Six s and d bosons between the U(5), O(6) and SU(3) limits: the lowest L = 4 level

In the interacting boson model of a nucleus, six bosons occupy one s and five d states. With n_d the number of d bosons, d̃_m = (−1)^m d_(−m) and T_k = [d† × d̃] coupled to rank k,
H = 4 n_d − Q·Q + n_d², Q = d†s + s†d̃ − 0.6 (√7/2) T₂,
in units of the quadrupole strength. Bound E, the lowest energy with angular momentum L = 4.

After allowing for any numerical error, bounds are rounded outwards (lower ones down, upper ones up), and gaps come from the printed numbers. In the pair matrices, diagonal elements are rounded down, and the others away from zero.

Q = 0.4 Q′ + 0.6 Q″ mixes generators of O(6) and SU(3), so Q·Q = 0.4 Q′·Q′ + 0.6 Q″·Q″ − 0.42 T₂·T₂. In the labels σ of O(6) and τ of O(5), Q′·Q′ = σ(σ + 4) − τ(τ + 3), while Q″·Q″ = C/2 − 3L(L + 1)/8 with the SU(3) Casimir C = λ² + μ² + λμ + 3λ + 3μ, and T₂·T₂ = [4n_d(n_d + 5) − 4τ(τ + 3) + L(L + 1)]/14. So at L = 4, H = f − 0.4 σ(σ + 4) − 0.3 C, with f = 4.6 n_d + 1.12 n_d² + 0.28 τ(τ + 3) + 5.1, and E is at least the sum of the parts' minima. This L allows τ = 2, 3, 4, 5, 6 with n_d = τ, τ + 2, …, and f is least at n_d = 2, τ = 2. With σ ≤ 6 and C ≤ 12·15 (at λ = 12, μ = 0), E ≥ 21.58 − 24 − 54 ≥ −56.42. The first two parts both conserve τ, and together are tridiagonal in n_d, since σ(σ + 4) = 6·10 − P†P with P = d̃·d̃ − s². At τ = 2 the diagonal is (2.38, 28.22, 69.42) and the off-diagonal −0.4·(√216, √88), with no eigenvalue below 1.09. Next, τ = 3 has none below 11.80, τ = 4 none below 25.85 and τ = 5 none below 43.30, nor does the remaining τ. So E ≥ 1.09 − 54 ≥ −52.91.

H is also a sum over 15 pairs, once one-body terms are shared among 5 partners. On the pair states (s², d²) of spin 0, (sd, d²) of spin 2 and d² of spin 4, the pair Hamiltonian, rounded so that its lowest eigenvalues can only fall, is [−2, −4.4722; −4.4722, 2.088], [−2.326, 2.245; 2.245, 3.618] and 2.988, with lowest eigenvalues ≥ −4.8732, −3.0787 and 2.988. So E ≥ 15·(−4.8732) ≥ −73.10. Fixing ⟨L·L⟩ = 20 gives −42.36. That optimum is no state, since its unrounded moments give ⟨|d†s − s†d̃|²⟩ ≈ −12 and ⟨T₃·T₃⟩ ≈ −0.77.

Squares of one-body operators can't be negative, so they can be subtracted from H first, as can any multiple of L·L − 20, which vanishes in this sector. The best choice, rounded, is O₁†·O₁ + 0.638 (L·L − 20), with O₁ = −0.08 d†s + 0.15 s†d̃ + 0.01 (√7/2) T₂. The pair matrices become [−1.1622, −4.4185; −4.4185, 9.054], [−2.2808, 2.2437; 2.2437, 6.7564] and −2.8058, with lowest eigenvalues ≥ −2.8081, −2.8072 and −2.8058. So E ≥ 15·(−2.8081) ≥ −42.13. Unrounded, the bound is −42.12. Reoptimized, it falls to −42.27 without the squares of rank 2, while any other one kind can be left out to these digits.

The lowest L = 4 states of the three symmetry limits, and diagonalization (29 states), give upper bounds. The relaxations' moments are uncertified.
source | bound on E | ⟨n_d⟩ | ⟨n_d²⟩ | ⟨Q·Q⟩
U(5) vibrator | ≤ −27.61 | 2.00 | 4.00 | 39.62
O(6) γ-soft rotor | ≤ −32.62 | 2.86 | 9.29 | 53.34
SU(3) rotor | ≤ −30.46 | 3.94 | 16.77 | 62.99
diagonalization | ≤ −41.31 | 2.73 | 8.33 | 60.59
with squares (40 ms) | ≥ −42.12 | 2.29 | 9.64 | 60.93
pairs and L·L (30 ms) | ≥ −42.36 | 1.88 | 11.30 | 61.19
So −42.12 ≤ E ≤ −41.31, with the lower bound from the unrounded squares, which aren't printed. Relative to the quadrupole energy 60.59, the gaps are 25% for the separate Casimirs, 19% for the tridiagonal bound, 1.7% for pairs with ⟨L·L⟩ fixed and 1.3% with squares. Those last two fix only the mean of L·L, and mixing 5/39 of the true L = 12 level into the L = 0 one meets that at the energy (5/39)·44.82 + (34/39)·(−54.45) ≈ −41.72, which no positivity condition could exclude.

Two lower bounds and the upper bound, for even L up to 8:
L | tridiagonal | with squares | E ≤
0 | −69.74 | −54.88 | −54.45
2 | −63.90 | −51.05 | −50.35
4 | −52.91 | −42.12 | −41.31
6 | −36.59 | −28.08 | −27.37
8 | −14.89 | −8.93 | −8.43
E(2) − E(0) lies between 3.40 and 4.53, and the ratio [E(4) − E(0)]/[E(2) − E(0)] between 2.81 and 3.87, which excludes a harmonic vibrator's 2.